Barta bounds for the 2pπ level of CaH²⁰⁺ at R = 0.3

An electron in ℝ³ has H = −½Δ − 20/r_A − 1/r_B in atomic units, with A and B fixed 0.3 apart. With ξ = (r_A+r_B)/0.3 and η = (r_B−r_A)/0.3, 2pπ is ρe^(iφ)f(ξ)g(η), in cylindrical ρ and φ, where f has no node and g has no node. We enclose its energy E without any integral.

Bounds are rounded outwards (lower ones down, upper ones up). Gaps come from the printed bounds.

The atomic ψ = ρe^(iφ)exp(−10r_A) has Hψ/ψ = −50 − 1/r_B, which has no floor. With both cusps, ρe^(iφ)exp(−10r_A − (1/2)r_B) has Hψ/ψ = −401/8 − 5cos θ, where AB subtends θ at the electron, so −441/8 ≤ E ≤ −361/8.

For E = −(200/9)p², 2r_Ar_B(H−E) acts on fg as the sum of
X = −(ξ²−1)∂² − 4ξ∂ + p²(ξ²−1) − 6.3ξ and Y = −(1−η²)∂² + 4η∂ + p²(1−η²) − 5.7η.
X's lowest eigenvalue α and Y's lowest β grow with p and cancel at 2pπ, so α + β ≥ 0 at some p proves E ≥ −(200/9)p². By Barta's inequality they lie within the ranges of Xf/f and Yg/g for positive trial functions.

From below, take p = 1.545, t = (ξ−1)/(ξ+1) in [0,1), and f = (ξ+1)^(0.039) e^(−1.545ξ)h(t). Then Xf/f has the term (3.09×2.039 − 6.3)ξ ≥ 0.00051, and the rest is −0.1985 − 0.0405t − [t(1−t)²h″ + (2 − 8.102t − 0.078t²)h′]/h. Put h = exp(∫v dt) with v = 0.005. That makes the rest
−0.2085 − (4×10⁻⁵)t + 0.0004t² − (3×10⁻⁵)t³,
whose turning and end values are −0.2085 at t = 0, −0.2085 at 0.04 and −0.2081 at 1. Adding the ξ term's 0.00051, α ≥ −0.209.
Put g = exp(∫v dη) with v = 1.432 + 0.061η. Then Yg/g = 2.3870 − 5.7η − 2.3870η² − (1−η²)(2.1116 + 0.1747η + 0.0037η²) + 4η(1.432 + 0.061η)
= 0.2754 − 0.1467η − 0.0351η² + 0.1747η³ + 0.0037η⁴,
whose turning and end values are 0.2160 at η = −1, 0.3186 at −0.47, 0.2129 at 0.59 and 0.2720 at 1. So β ≥ 0.212, α + β ≥ 0.003, and E ≥ −(200/9)(1.545)² ≥ −53.05. Here and below, coefficients are shown rounded, but each step and value uses the exact ones.

From above, take p = 1.535, and f = (ξ+1)^(0.05) e^(−1.535ξ)h(t). Then Xf/f has the term (3.07×2.05 − 6.3)ξ ≤ −0.0065, and the rest is −0.2535 − 0.0525t − [t(1−t)²h″ + (2 − 8.04t − 0.1t²)h′]/h. Put h = exp(∫v dt) with v = 0.01. That makes the rest
−0.2735 + 0.0278t + 0.0012t² − 0.0001t³,
which runs from −0.2735 at t = 0 to −0.2446 at 1. Adding the ξ term's −0.0065, α ≤ −0.251.
Put g = exp(∫v dη) with v = 1.46 + 0.02η. Then Yg/g = 2.3562 − 5.7η − 2.3562η² − (1−η²)(2.1516 + 0.0584η + 0.0004η²) + 4η(1.46 + 0.02η)
= 0.2046 + 0.0816η − 0.1250η² + 0.0584η³ + 0.0004η⁴,
whose turning and end values are −0.0600 at η = −1, 0.2215 at 0.51, 0.2196 at 0.91 and 0.2200 at 1. So β ≤ 0.222, α + β ≤ −0.029, and E ≤ −(200/9)(1.535)² ≤ −52.36.

At p = 1.545, α's floor −0.209 becomes −0.239 without the coefficient 0.005. At p = 1.545, β's floor 0.212 becomes −5.46 without the coefficient 1.432 and −0.03 without the coefficient 0.061. Without (ξ+1)^(0.039), Xf/f would fall like −0.12ξ and give no bound.

Tuning p and the polynomials in the two exponents, of the listed degrees in t and η, gives these bounds on E. It starts from a fit to the finite-difference results below. The slack is how far the floors lie under α and β at the true p.
degrees | lower | upper | gap/(−E) | slack under α, β | time
0, 0 | −151 | −17 | 254% | 0.03, 6 | 2 ms
0, 1 | −55.2 | −52.5 | 5.1% | 0.03, 0.2 | 20 ms
1, 2 | −53.01 | −52.79 | 0.42% | 8×10⁻⁶, 0.02 | 50 ms
1, 3 | −52.866 | −52.829 | 0.070% | 8×10⁻⁶, 0.004 | 50 ms
2, 4 | −52.8395 | −52.8350 | 0.0085% | <10⁻⁶, 0.0004 | 60 ms
3, 6 | −52.836530 | −52.836463 | 0.00013% | <10⁻⁶, 5×10⁻⁶ | 80 ms

Finite differences, uncertified, give E ≈ −52.8365 and α = −β ≈ −0.2289. At degree 2, the best Yg/g touches its floor at −1.00 (weight 0.09) and 0.59 (weight 0.91), the weights being the Lagrange multipliers of the search for the highest floor. As a distribution these have ⟨η⟩ = 0.45 and ⟨η²⟩ = 0.41, against the true 0.48 and 0.34.